Counting the levels of a Cornell potential with a Gaussian contact term for bottomonium

In the continuum in three dimensions, H = −0.2∇² + V(r), in GeV and GeV⁻¹, for two quarks of mass 5, with V(r) = −0.5/r + 0.18r + 0.2e^(−r²). For E = 1.6, 1.3 and 0.9, limit the number N(ℓ) of levels below E with angular momentum ℓ, and the total Σ(2ℓ + 1)N(ℓ).

Limits and their constants are rounded outwards to the digits shown (lower ones down, upper ones up), before being turned into whole counts. The tables' limits and the percentages come from the printed numbers.

In t = ln r, N(ℓ) counts the levels of −d²/dt² − q below −λ², where λ = ℓ + ½ and q = r²(E − V)/0.2. At E = 1.6, q = 2.5r + 8r² − 0.9r³ − r²e^(−r²), which peaks at r ≈ 6.1 and vanishes at 9.19. As q ≤ 108.66 ≤ 10.5², only ℓ ≤ 9 can count (Hardy). Each nodal interval needs its own share of ∫q₊^p dt, where q₊ = max(q, 0) (Bargmann for p = 1, otherwise Glaser–Martin–Grosse–Thirring):
∫q₊ dt ≈ 127.45, times 1/2, gives N ≤ 63.73/λ
∫q₊² dt ≈ 9244.0, times 3/16, gives N ≤ 1734/λ³
∫q₊⁴ dt ≈ 7.5067×10⁷, times 945/8192, gives N ≤ 8660000/λ⁷
∫√q₊ dt ≈ 19.772, times 2/π, gives N ≤ 12.59, as V is monotonic (Calogero–Cohn)
Solvable wells in t, with y ∝ r^b, give both limits. Morse's c + A(2y − y²) has ⌈(√A − √(λ² − c))/|b| − ½⌉ levels. A negative count means none. Interval arithmetic proves:
(a) Aimed at ℓ = 6, y = (r/6.1)² allows q ≥ −1.37 + 110(2y − y²), so N ≥ ⌈4.744 − √(λ² + 1.37)/2⌉.
(b) Aimed at ℓ = 0, y = (r/6.3)² allows q ≥ 100(2y − y²), so N ≥ ⌈4.500 − λ/2⌉.
(c) Aimed at ℓ = 0, y = (r/6.1)^(3/2) allows q ≤ 0.02 + 110(2y − y²), so N ≤ ⌈6.493 − 2√(λ² − 0.02)/3⌉.
The table has the three integral limits that depend on λ, which are to be rounded down, and the lettered ones, which are to be rounded up. Then come the range that all the limits prove, Calogero and Cohn's included, and the true N from a validated node count.
ℓ | p=1 | p=2 | p=4 | (a) | (b) | (c) | proved | N
0 | 127.5 | 13900 | 1110000000 | 4.10 | 4.25 | 6.18 | 5–7 | 6
1 | 42.5 | 514 | 507000 | 3.79 | 3.75 | 5.50 | 4–6 | 5
2 | 25.5 | 111 | 14200 | 3.36 | 3.25 | 4.83 | 4–5 | 5
3 | 18.3 | 40.5 | 1350 | 2.89 | 2.75 | 4.17 | 3–5 | 4
4 | 14.2 | 19.1 | 232 | 2.41 | 2.25 | 3.50 | 3–4 | 3
5 | 11.6 | 10.5 | 56.9 | 1.93 | 1.75 | 2.83 | 2–3 | 3
6 | 9.81 | 6.32 | 17.7 | 1.44 | 1.25 | 2.17 | 2–3 | 2
7 | 8.50 | 4.12 | 6.49 | 0.94 | 0.75 | 1.50 | 1–2 | 2
8 | 7.50 | 2.83 | 2.71 | 0.45 | 0.25 | 0.83 | 1 | 1
9 | 6.71 | 2.03 | 1.25 | −0.05 | −0.25 | 0.17 | 0–1 | 1
The total, 226, is bracketed by 5 + 12 + 20 + 21 + 27 + 22 + 26 + 15 + 17 = 165 and 7 + 18 + 25 + 35 + 36 + 33 + 39 + 30 + 17 + 19 = 259. For ℓ ≤ 9, Bargmann alone allows 1221, and all the integrals 601. Numerically, as λ rises from ½, N drops at λ ≈ 1.02, 2.71, 4.45, 6.17, 7.88 and 9.58. These have Σλ ≈ 31.81 and Σλ³ ≈ 1712, which are 50% and 99% of their Lieb–Thirring limits, 63.73 and 1734.

At E = 1.3, q = 2.5r + 6.5r² − 0.9r³ − r²e^(−r²), which peaks at r ≈ 5.0 and vanishes at 7.59. As q ≤ 62.5 ≤ 8.5², only ℓ ≤ 7 can count. The integrals are about 74.528, 3097.4, 8316900 and 15.410, so N ≤ 37.27/λ, 580.8/λ³, 959500/λ⁷ and 9.82.
(a) Aimed at ℓ = 0, y = (r/5)² allows q ≥ 62(2y − y²), so N ≥ ⌈3.437 − λ/2⌉.
(b) Aimed at ℓ = 0, y = (r/5)^(3/2) allows q ≤ 0.03 + 64(2y − y²), so N ≤ ⌈29/6 − 2√(λ² − 0.03)/3⌉.
ℓ | p=1 | p=2 | p=4 | (a) | (b) | proved | N
0 | 74.6 | 4650 | 123000000 | 3.18 | 4.53 | 4–5 | 4
1 | 24.9 | 173 | 56200 | 2.68 | 3.85 | 3–4 | 4
2 | 14.91 | 37.2 | 1580 | 2.18 | 3.18 | 3–4 | 3
3 | 10.7 | 13.6 | 150 | 1.68 | 2.51 | 2–3 | 3
4 | 8.29 | 6.38 | 25.7 | 1.18 | 1.84 | 2 | 2
5 | 6.78 | 3.50 | 6.31 | 0.68 | 1.17 | 1–2 | 1
6 | 5.74 | 2.12 | 1.96 | 0.18 | 0.51 | 1 | 1
7 | 4.97 | 1.38 | 0.72 | −0.32 | −0.16 | 0 | 0
The total, 94, is bracketed by 4 + 9 + 15 + 14 + 18 + 11 + 13 = 84 and 5 + 12 + 20 + 21 + 18 + 22 + 13 = 111.

At E = 0.9, q = 2.5r + 4.5r² − 0.9r³ − r²e^(−r²), which peaks at r ≈ 3.6 and vanishes at 5.50. As q ≤ 25.33 ≤ 5.5², only ℓ ≤ 4 can count. The integrals are about 31.4001, 523.69, 230850 and 10.401, so N ≤ 15.71/λ, 98.20/λ³, 26640/λ⁷ and 6.63.
(a) Aimed at ℓ = 3, y = (r/3.4)^(3/2) allows q ≥ −11.25 + 36(2y − y²), so N ≥ ⌈3.500 − 2√(λ² + 11.25)/3⌉.
(b) Aimed at ℓ = 0, y = (r/3.7)² allows q ≥ 25(2y − y²), so N ≥ ⌈2.000 − λ/2⌉.
(c) Aimed at ℓ = 0, y = (r/3.6)^(3/2) allows q ≤ 0.06 + 26(2y − y²), so N ≤ ⌈2.900 − 2√(λ² − 0.06)/3⌉.
ℓ | p=1 | p=2 | p=4 | (a) | (b) | (c) | proved | N
0 | 31.5 | 786 | 3410000 | 1.23 | 1.75 | 2.61 | 2–3 | 3
1 | 10.5 | 29.1 | 1560 | 1.05 | 1.25 | 1.92 | 2 | 2
2 | 6.29 | 6.29 | 43.7 | 0.71 | 0.75 | 1.25 | 1–2 | 2
3 | 4.49 | 2.30 | 4.15 | 0.26 | 0.25 | 0.58 | 1 | 1
4 | 3.50 | 1.08 | 0.72 | −0.25 | −0.25 | −0.09 | 0 | 0
The total, 26, is bracketed by 2 + 6 + 5 + 7 = 20 and 3 + 6 + 10 + 7 = 26.